Exactly solvable pieces for the spin-1 Heisenberg model on the J₁–J₂–J₃ square lattice, J = (1, 3/4, 1/4)

Spins 1 sit on the infinite J₁–J₂–J₃ square lattice. Its 2D cell has one site (A), and A(1,0) is A shifted by (1,0) cells. Each cell's six bonds form three symmetry classes:
class 1, J₁ = 1: A–A(1,0), A–A(0,1) (first neighbours, making a connected net)
class 2, J₂ = 3/4: A–A(1,1), A–A(1,−1) (second neighbours, making separate nets)
class 3, J₃ = 1/4: A–A(2,0), A–A(0,2) (third neighbours, making separate nets)
H = Σ J Sᵢ·Sⱼ counts each bond once, with ħ = 1. Bound the ground-state energy per site, e.

Decimal bounds are rounded outwards (lower ones down, upper ones up). Gaps and percentages come from the printed numbers.

Let cₖ be the mean of ⟨S·S⟩ over class k. The classes have 2, 2 and 2 bonds per site, so e = 2c₁ + (3/2)c₂ + (1/2)c₃. An operator inequality on a small piece, averaged over its symmetry copies, constrains c₁, c₂ and c₃ in any state. Minimizing e under such constraints gives a lower bound. A piece's sites are numbered as listed, and a sum of spins shares its letter with its quantum number.

Single bonds allow −2 ≤ c₁, c₂, c₃ ≤ 1, so e ≥ −8, with the optimum c = (−2, −2, −2).

Stars.
(a) On the eight-arm star {A, A(1,0), A(−1,0), A(0,1), A(0,−1), A(2,0), A(−2,0), A(0,2), A(0,−2)}, K = S₂+…+S₉ and T = S₁+K give S₁·K = (1/2)T(T+1) − (1/2)K(K+1) − 1, with minimum −9 at (K, T) = (8, 7) (next −8 at (7, 6), then −7 at (6, 5)). Its bonds 1–2, 1–3, 1–4, 1–5 (class 1) and 1–6, 1–7, 1–8, 1–9 (class 3) give 4c₁ + 4c₃ ≥ −9, which the last optimum's −16 violates.
(b) The eight-arm star {A, A(1,0), A(−1,0), A(0,1), A(0,−1), A(1,1), A(1,−1), A(−1,1), A(−1,−1)} has the levels of (a). Its bonds 1–2, 1–3, 1–4, 1–5 (class 1) and 1–6, 1–7, 1–8, 1–9 (class 2) give 4c₁ + 4c₂ ≥ −9, which the last optimum's −16 violates.
By (a) and (b), e = (1/8)(4c₁ + 4c₃) + (3/8)(4c₁ + 4c₂) ≥ −9/8 − 27/8 = −9/2, now at c = (−5/4, −1, −1).

Simplices.
(c) On the tetrahedron {A, A(1,0), A(0,−1), A(1,−1)}, T = S₁+S₂+S₃+S₄ gives S₁·S₂ + S₁·S₃ + S₁·S₄ + S₂·S₃ + S₂·S₄ + S₃·S₄ = (1/2)T(T+1) − 4, with minimum −4 at T = 0 (next −3 at 1, then −1 at 2). Its bonds 1–2, 1–3, 2–4, 3–4 (class 1) and 1–4, 2–3 (class 2) give 4c₁ + 2c₂ ≥ −4, which the last optimum's −7 violates.
(d) On the 5-site simplex {A, A(1,0), A(−1,0), A(0,1), A(0,−1)}, T = S₁+…+S₅ gives (the sum of all pairs' products among S₁, S₂, S₃, S₄, S₅) = (1/2)T(T+1) − 5, with minimum −5 at T = 0 (next −4 at 1, then −2 at 2). Its bonds 1–2, 1–3, 1–4, 1–5 (class 1), 2–4, 2–5, 3–4, 3–5 (class 2) and 2–3, 4–5 (class 3) give 4c₁ + 4c₂ + 2c₃ ≥ −5, which the last optimum's −11 violates.
By (c) and (d), e = (1/4)(4c₁ + 2c₂) + (1/4)(4c₁ + 4c₂ + 2c₃) ≥ −1 − 5/4 = −9/4, now at c = (−9/8, 1/4, −3/4).

Complete multipartite pieces gain nothing, as c = (−1, 0, −1/2) has the same energy and satisfies the earlier ones and all 18 inequalities kept for these pieces, which aren't listed here.

Pieces with weighted inner bonds.
(e) On the 6-site piece {A(1,1), A(−1,0), A(0,−1), A, A(1,0), A(0,1)}, K = S₂+S₃, L = S₁+K, M = S₄+S₅+S₆ and T = L+M give 2L·M + 3(S₄·S₅ + S₄·S₆ + S₅·S₆) + 2S₂·S₃ = T(T+1) + (1/2)M(M+1) − L(L+1) + K(K+1) − 13, with minimum −14 at (K, L, M, T) = (0, 1, 1, 0), (1, 2, 1, 1), (1, 2, 2, 0) and (2, 3, 2, 1) (next −13 at (0, 1, 0, 1) and (2, 3, 3, 0)). Its six class-1, five class-2 and two class-3 bonds, counted with their weights, give 14c₁ + 11c₂ + 4c₃ ≥ −14, which the last optimum's −16 violates.
(f) On the 6-site piece {A, A(1,0), A(0,1), A(1,−1), A(0,−1), A(1,1)}, K = S₁+S₂, L = S₃+S₄, M = S₅+S₆, N = L+M and T = K+N give 4K·N + L·M + 10S₁·S₂ = 2T(T+1) − (3/2)N(N+1) − (1/2)M(M+1) − (1/2)L(L+1) + 3K(K+1) − 20, with minimum −26 at (K, L, M, N, T) = (0, 2, 2, 0, 0), (1, 2, 2, 3, 2), (1, 2, 2, 4, 3) and (2, 2, 2, 4, 2) (next −25 at (0, 2, 2, 1, 1) and (1, 2, 2, 2, 1)). Its seven class-1, four class-2 and two class-3 bonds, counted with their weights, give 28c₁ + 16c₂ + 2c₃ ≥ −26, which the last optimum's −29 violates.
By (e) and (f), e = (5/42)(14c₁ + 11c₂ + 4c₃) + (1/84)(28c₁ + 16c₂ + 2c₃) ≥ −5/3 − 13/42 = −83/42, now at c = (−1/2, −17/21, 10/21).

Trial states give upper bounds.
Point the spins in a plane, and turn them by 60° and 180° per cell along the two axes. Then c₁ = (1/2)cos 60° + (1/2)cos 180°, c₂ = cos 120° and c₃ = (1/2)cos 0° + (1/2)cos 120°, so e ≤ −9/8 = −1.125.
Put A up, reversing with each step along the second axis. Then 1 of 2, 2 of 2 and 0 of 2 bonds are antiparallel, so c = (0, −1, 1) and e ≤ −1.
On each antiparallel bond, with i up and j down, now apply exp(−2iθ SˣᵢSʸⱼ), and write s = sin θ, u = cos θ. These gates commute, and a partner of spin S shortens a site's mean spin by u^(2S). Summing 2S over a site's partners gives m = 12. With g = uᵐ⁻¹, a gated bond's ⟨S·S⟩ is multiplied by gᵢgⱼ + s(gᵢ + gⱼ), and any other's by u^(2S) for each partner that its ends don't share:
  c₁ = (1/2)u⁸ − (1/2)u²² − su¹¹
  c₂ = −u²² − 2su¹¹
  c₃ = (1/2)u¹² + (1/2)u¹⁶
At s = 0.12, c ≈ (−0.06525, −1.07412, 0.90355) and e ≤ −1.2899.
Or isolate the tetrahedron {A, A(1,1), A(1,0), A(0,1)}, repeated by (2,0) and (0,2). Rotation-averaged ground states make all other bonds vanish. On {A, A(1,1), A(1,0), A(0,1)}, K = S₁+S₂, L = S₃+S₄ and T = K+L give K·L + (3/4)S₃·S₄ + (3/4)S₁·S₂ = (1/2)T(T+1) − (1/8)L(L+1) − (1/8)K(K+1) − 3, with minimum −9/2 at (K, L, T) = (2, 2, 0). So e ≤ (−9/2)/4 = −9/8 = −1.125.

Each row keeps the pieces above it, except in the last column. Gaps run from the exact fractions above to the −1.2899 of the gated state, relative to its magnitude.
pieces added | inequalities kept for these pieces (the strongest for each left side) | e ≥ | gap | e ≥ from these and single bonds
single bonds | 6 | −8.0000 | 520% | −8.0000
stars | 22 | −4.5000 | 249% | −4.5000
simplices | 5 | −2.2500 | 74% | −2.2500
complete multipartite pieces | 18 | −2.2500 | 74% | −2.8929
pieces with weighted inner bonds | 757 | −1.9762 | 53% | −1.9762
The last column also rests on:
  4c₂ ≥ −6, from equal weights on the square {A, A(2,0), A(1,1), A(1,−1)} (opposite corners first)
  7c₁ + 4c₂ + 2c₃ ≥ −8, from equal weights on the complete multipartite graph of 1 + 1 + 2 + 2 sites {A, A(0,1), A(1,0), A(−1,1), A(−1,0), A(1,1)}
  for complete multipartite pieces, e = (1/14)(−c₃) + (5/56)(4c₂) + (2/7)(7c₁ + 4c₂ + 2c₃) ≥ −1/14 − 15/28 − 16/7 = −81/28
Of the inequalities kept in all rows together, 794 aren't printed above, as no bound in the table needs them.

So −1.9762 ≤ e ≤ −1.2899. The gated state leaves slack 4.8854 in (e) and 8.7942 in (f). Multiplied by 5/42 and 1/84, that is 85% and 15% of the gap of 0.6863. With e ≤ −1.2899, single bonds and the lettered inequalities force −1.500 ≤ c₁ ≤ 0.961.